Sturmian bounds for LiH₄⁶⁺ as a centred trigonal pyramid

Nucleus 1 (charge 3) is at (0,0,0); nuclei 2–4 (charge 1) are at height z = 0, 1.5 from the z axis, at azimuths 0°, 120° and 240°; nucleus 5 (charge 1) is at (0,0,1.8). They are held fixed. An electron in ℝ³, at distances r₁, …, r₅ from them, has H = −½Δ − 3/r₁ − 1/r₂ − 1/r₃ − 1/r₄ − 1/r₅ in atomic units. We enclose its ground energy E.

Bounds are rounded outwards (lower ones down, upper ones up), and the ratios Mv/v up for E's lower bound and down for its upper one. Gaps and percentages of −E come from the printed bounds.

The point group C₃v makes the sites within {2–4} equivalent. The table gives the distances Rᵢⱼ, the potential of the other charges Zⱼ, and ⟨H⟩ (rounded up) in each nucleus's own 1s orbital. Distances, overlaps and matrices are shown rounded, but used unrounded.
site | to 1 | to 2 | to 3 | to 4 | to 5 | Σ Zⱼ/Rᵢⱼ | 1s energy
1 | 0 | 1.5 | 1.5 | 1.5 | 1.8 | 2.56 | −7.05
2 | 1.5 | 0 | 2.60 | 2.60 | 2.34 | 3.20 | −3.41
5 | 1.8 | 2.34 | 2.34 | 2.34 | 0 | 2.95 | −3.28
Site 1 gives E ≤ −7.05, and merging all 7 units of charge gives E ≥ −24.5.

In the inner product of −½Δ + k²/2, k/rᵢ = Σₙ Pᵢₙ/n, where Pᵢₙ projects on the n² Sturmians of shell n about site i (hydrogen orbitals, all with exponent k). So H ≥ −k²/2 exactly when K = Σ ZᵢPᵢₙ/n is at most k (Birman–Schwinger). Past shell N, replacing 1/n by 1/(N+1) raises K and gives a lower bound on E, while replacing it by 0 gives an upper bound. As Σₙ Pᵢₙ = 1, either leaves a finite matrix.

For N = 1, K ≤ 3.5 + ½Σ ZᵢPᵢ₁, and that sum's nonzero eigenvalues are those of Mᵢⱼ = S(Rᵢⱼ)Zⱼ, with the overlap S(R) = (1+kR)e^(−kR). For a positive v, the top one lies between the least and greatest (Mv)ᵢ/vᵢ (Collatz–Wielandt). At k = 5.1, S(1.5) = 0.0041, S(1.8) = 0.0010 and the rest are under 0.0005. With v = 1 the greatest ratio is 3.014. So K ≤ 3.5 + 3.014/2 ≤ 5.1, and E ≥ −13.005.
For the upper bound, K ≥ Σ ZᵢPᵢ₁. At k = 3, S(1.5) = 0.061, S(1.8) = 0.029, S(2.34) = 0.0071 and S(2.60) = 0.0036. Here are M, with its columns summed over equivalent sites, and a v:
M | 1 | 2–4 | 5 | v | Mv/v
1 | 3 | 0.183 | 0.029 | 11 | 3.016
2 | 0.183 | 1.007 | 0.007 | 1 | 3.023
5 | 0.087 | 0.021 | 1 | 0 | –
So K reaches 3.016 ≥ 3, and E ≤ −4.5.

More shells, with k tuned, give these bounds in interval arithmetic. Only functions invariant under C₃v are needed, as the ground state is positive.
N | functions | tail 7/(N+1) | lower | upper | gap/(−E) | time
1 | 3 | 7/2 | −12.6 | −4.5 | 115% | 10 ms
2 | 10 | 7/3 | −9.41 | −4.85 | 65% | 9 ms
3 | 22 | 7/4 | −8.11 | −5.55 | 36% | 10 ms
4 | 42 | 7/5 | −7.58 | −6.25 | 19% | 10 ms
6 | 110 | 1 | −7.25 | −6.78 | 6.7% | 30 ms
8 | 228 | 7/9 | −7.15 | −6.92 | 3.3% | 60 ms
12 | 664 | 7/13 | −7.092 | −7.008 | 1.2% | 0.4 s
16 | 1458 | 7/17 | −7.076 | −7.034 | 0.60% | 2.8 s
17 | 1725 | 7/18 | −7.073 | −7.038 | 0.50% | 5.0 s
From N = 8 to 17 the gap falls like N^−2.5. At N = 17 the printed upper bound still doesn't beat site 1's single orbital, −7.05. An uncertified Ritz calculation in 260 Gaussians gives −7.059.

A cut only misprices the weight beyond it. Here, uncertified, are the N = 17 trial state's weights ⟨Pᵢₙ⟩ in percent, the Gaussians' ⟨1/rᵢ⟩ = −∂E/∂Zᵢ, and the same derivative of the N = 2 lower bound.
site | n=1 | 2 | 3 | 4 | 5 | 6 | 7 | n>7 | ⟨1/rᵢ⟩ | at N=2
1 | 94.6 | 5.3 | 0.1 | <0.1 | <0.1 | <0.1 | <0.1 | <0.1 | 3.00 | 4.31
2 | 0.3 | 3.2 | 15.3 | 28.9 | 19.3 | 8.5 | 5.8 | 18.7 | 0.668 | 1.44
5 | 0.1 | 0.9 | 6.6 | 20.4 | 25.4 | 12.8 | 7.9 | 25.9 | 0.560 | 1.44
So ⟨−½Δ⟩ ≈ −7.059 + 3×3.00 + 3×0.668 + 0.560 ≈ 4.5. Cutting only some sites from 12 shells to 2 drops the lower bound from −7.092 to −8.606 for {2–4} (22% of −E), −7.607 for {5} (7.3%) and −7.093 for {1} (0.014%).

Taking one nucleus away, with the others fixed, releases its repulsion less the rise in E:
removed | N | new E | repulsion lost | net energy released
1 | 15 | [−2.0160, −2.0142] | [7.666, 7.667] | [2.607, 2.645]
2 | 11 | [−6.432, −6.346] | [3.196, 3.197] | [2.46, 2.60]
5 | 16 | [−6.515, −6.483] | [2.947, 2.948] | [2.357, 2.425]
Losing nucleus 1 provably releases most among these.